Anticommuting sets for the Ising model in a tilted field on an infinite chain of period two

Each site has a spin ½ with Pauli matrices X, Y, Z, and a string is a product of these. H is the sum of h over all shifts of the site numbers by multiples of 2. Enclose the ground-state energy per cell, e₀, for
  (a) h = −2Z₁Z₂ − 2Z₂Z₃ − 5X₁ − X₂ − 2Z₁ − Z₂
  (b) h = −Z₁Z₂ − Z₂Z₃ − 3X₁ − 3X₂ − Z₁ − Z₂
  (c) h = −Z₁Z₂ − Z₂Z₃ − 4X₁ − 4X₂ − 2Z₁ − 2Z₂
  (d) h = Z₁Z₂ + 2Z₂Z₃ − 5X₁ − 5X₂ − Z₁ − 2Z₂

Bounds are rounded outwards (lower ones down, upper ones up). Percentages come from the rounded numbers as printed.

(a) Giving each term its own lowest eigenvalue, e₀ ≥ −13. After averaging the state over shifts, a string and its shifts have the same mean. These terms anticommute:
  Z₁Z₂ with X₁, X₂
  Z₂Z₃ with X₂, X₃
  X₁ with Z₁
  X₂ with Z₂
A sum Σ aP of mutually anticommuting strings squares to Σ a², so it is at least −√(Σ a²). Splitting the terms into such groups,
  −5X₁ − 2Z₁ ≥ −√(25 + 4) = −√29
  −X₂ − 2Z₁Z₂ ≥ −√(1 + 4) = −√5
  −Z₂ − 2Z₂Z₃ ≥ −3 (term by term)
and e₀ ≥ −3 − √5 − √29 ≥ −10.6213.

Putting a = ⟨P⟩ gives Σ⟨P⟩² ≤ 1 on any such set. These inequalities can be added with weights, even where the sets overlap. The weighted sets
  2 × {X₁, Z₁}
  1 × {X₂, Z₂}
  2 × {Z₁Z₂, X₁}
  2 × {Z₂Z₃, X₃}
add up to 2⟨Z₁Z₂⟩² + 2⟨Z₂Z₃⟩² + 6⟨X₁⟩² + ⟨X₂⟩² + 2⟨Z₁⟩² + ⟨Z₂⟩² ≤ 7. By Cauchy–Schwarz, with each squared coupling divided by its coefficient in that sum,
  ⟨h⟩² ≤ 7·(4/2 + 4/2 + 25/6 + 1 + 4/2 + 1) = 511/6,
so e₀ ≥ −9.2286.

For an upper bound, take these blocks side by side (unnormalized, with Z = 1 on ↑), repeated every two sites:
  3|↑⟩ + |↓⟩ on site 1, with ⟨X₁⟩ = 3/5, ⟨Z₁⟩ = 4/5
  7|↑⟩ + |↓⟩ on site 2, with ⟨X₂⟩ = 7/25, ⟨Z₂⟩ = 24/25
A term's mean is the product of its parts' means in the blocks. This gives ⟨h⟩ = −2·(4/5)·(24/25) − 2·(24/25)·(4/5) − 5·(3/5) − 7/25 − 2·(4/5) − 24/25 = −8.912.

Hence −9.2286 ≤ e₀ ≤ −8.912, a gap of 3.6% of the trial energy's depth below the spectrum's mean (at 0). A ring of 12 sites gives −8.944 (uncertified).

(b) Term by term, e₀ ≥ −10. Grouping the terms,
  −3X₁ − Z₁ ≥ −√(9 + 1) = −√10
  −3X₂ − Z₂ ≥ −√(9 + 1) = −√10
  −Z₁Z₂ − Z₂Z₃ ≥ −2 (term by term)
and e₀ ≥ −2 − 2√10 ≥ −8.3246.

The weighted sets
  1 × {X₁, Z₁}
  1 × {X₂, Z₂}
  1 × {Z₁Z₂, X₁}
  1 × {Z₂Z₃, X₂}
add up to ⟨Z₁Z₂⟩² + ⟨Z₂Z₃⟩² + 2⟨X₁⟩² + 2⟨X₂⟩² + ⟨Z₁⟩² + ⟨Z₂⟩² ≤ 4. By Cauchy–Schwarz,
  ⟨h⟩² ≤ 4·(1 + 1 + 9/2 + 9/2 + 1 + 1) = 52,
so e₀ ≥ −2√13 ≥ −7.2112.

For an upper bound, take the state, repeated every two sites:
  6|↑↑⟩ + 3|↑↓⟩ + 3|↓↑⟩ + 2|↓↓⟩ on sites 2 and 3, with ⟨X₂⟩ = ⟨X₃⟩ = 24/29, ⟨Z₂⟩ = ⟨Z₃⟩ = 16/29, ⟨Z₂Z₃⟩ = 11/29
This gives ⟨h⟩ = −(16/29)·(16/29) − 11/29 − 3·(24/29) − 3·(24/29) − 16/29 − 16/29 = −5679/841 ≤ −6.7526.

Hence −7.2112 ≤ e₀ ≤ −6.7526, a gap of 6.8% of the trial energy's depth below the spectrum's mean (at 0). A ring of 12 sites gives −6.790.

(c) Term by term, e₀ ≥ −14. Grouping the terms,
  −4X₁ − 2Z₁ ≥ −√(16 + 4) = −2√5
  −4X₂ − 2Z₂ ≥ −√(16 + 4) = −2√5
  −Z₁Z₂ − Z₂Z₃ ≥ −2 (term by term)
and e₀ ≥ −2 − 4√5 ≥ −10.9443.

The weighted sets
  2 × {X₁, Z₁}
  2 × {X₂, Z₂}
  1 × {Z₁Z₂, X₁}
  1 × {Z₂Z₃, X₂}
add up to ⟨Z₁Z₂⟩² + ⟨Z₂Z₃⟩² + 3⟨X₁⟩² + 3⟨X₂⟩² + 2⟨Z₁⟩² + 2⟨Z₂⟩² ≤ 6. By Cauchy–Schwarz,
  ⟨h⟩² ≤ 6·(1 + 1 + 16/3 + 16/3 + 4/2 + 4/2) = 100,
so e₀ ≥ −10.

For an upper bound, take these blocks side by side, repeated every two sites:
  2|↑⟩ + |↓⟩ on site 1, with ⟨X₁⟩ = 4/5, ⟨Z₁⟩ = 3/5
  2|↑⟩ + |↓⟩ on site 2, with ⟨X₂⟩ = 4/5, ⟨Z₂⟩ = 3/5
This gives ⟨h⟩ = −(3/5)·(3/5) − (3/5)·(3/5) − 4·(4/5) − 4·(4/5) − 2·(3/5) − 2·(3/5) = −9.52.

Hence −10 ≤ e₀ ≤ −9.52, a gap of 5.0% of the trial energy's depth below the spectrum's mean (at 0). A ring of 12 sites gives −9.566.

(d) Term by term, e₀ ≥ −16. Grouping the terms,
  −5X₂ − 2Z₂ ≥ −√(25 + 4) = −√29
  −5X₃ + 2Z₂Z₃ ≥ −√(25 + 4) = −√29
  −Z₁ + Z₁Z₂ ≥ −2 (term by term)
and e₀ ≥ −2 − 2√29 ≥ −12.7704.

The weighted sets
  1 × {X₁, Z₁}
  2 × {X₂, Z₂}
  1 × {Z₁Z₂, X₁}
  1 × {Z₂Z₃, X₂}
  1 × {Z₂Z₃, X₃}
add up to ⟨Z₁Z₂⟩² + 2⟨Z₂Z₃⟩² + 3⟨X₁⟩² + 3⟨X₂⟩² + ⟨Z₁⟩² + 2⟨Z₂⟩² ≤ 6. By Cauchy–Schwarz,
  ⟨h⟩² ≤ 6·(1 + 4/2 + 25/3 + 25/3 + 1 + 4/2) = 136,
so e₀ ≥ −2√34 ≥ −11.6620.

For an upper bound, take the state, repeated every two sites:
  6|↑↑⟩ + 7|↑↓⟩ + 5|↓↑⟩ + 4|↓↓⟩ on sites 2 and 3, with ⟨X₂⟩ = 58/63, ⟨Z₂⟩ = 22/63, ⟨X₃⟩ = 62/63, ⟨Z₃⟩ = −2/63, ⟨Z₂Z₃⟩ = −11/63
This gives ⟨h⟩ = (−2/63)·(22/63) + 2·(−11/63) − 5·(62/63) − 5·(58/63) + 2/63 − 2·(22/63) ≤ −10.5507.

Hence −11.6620 ≤ e₀ ≤ −10.5507, a gap of 11% of the trial energy's depth below the spectrum's mean (at 0). A ring of 12 sites gives −10.596.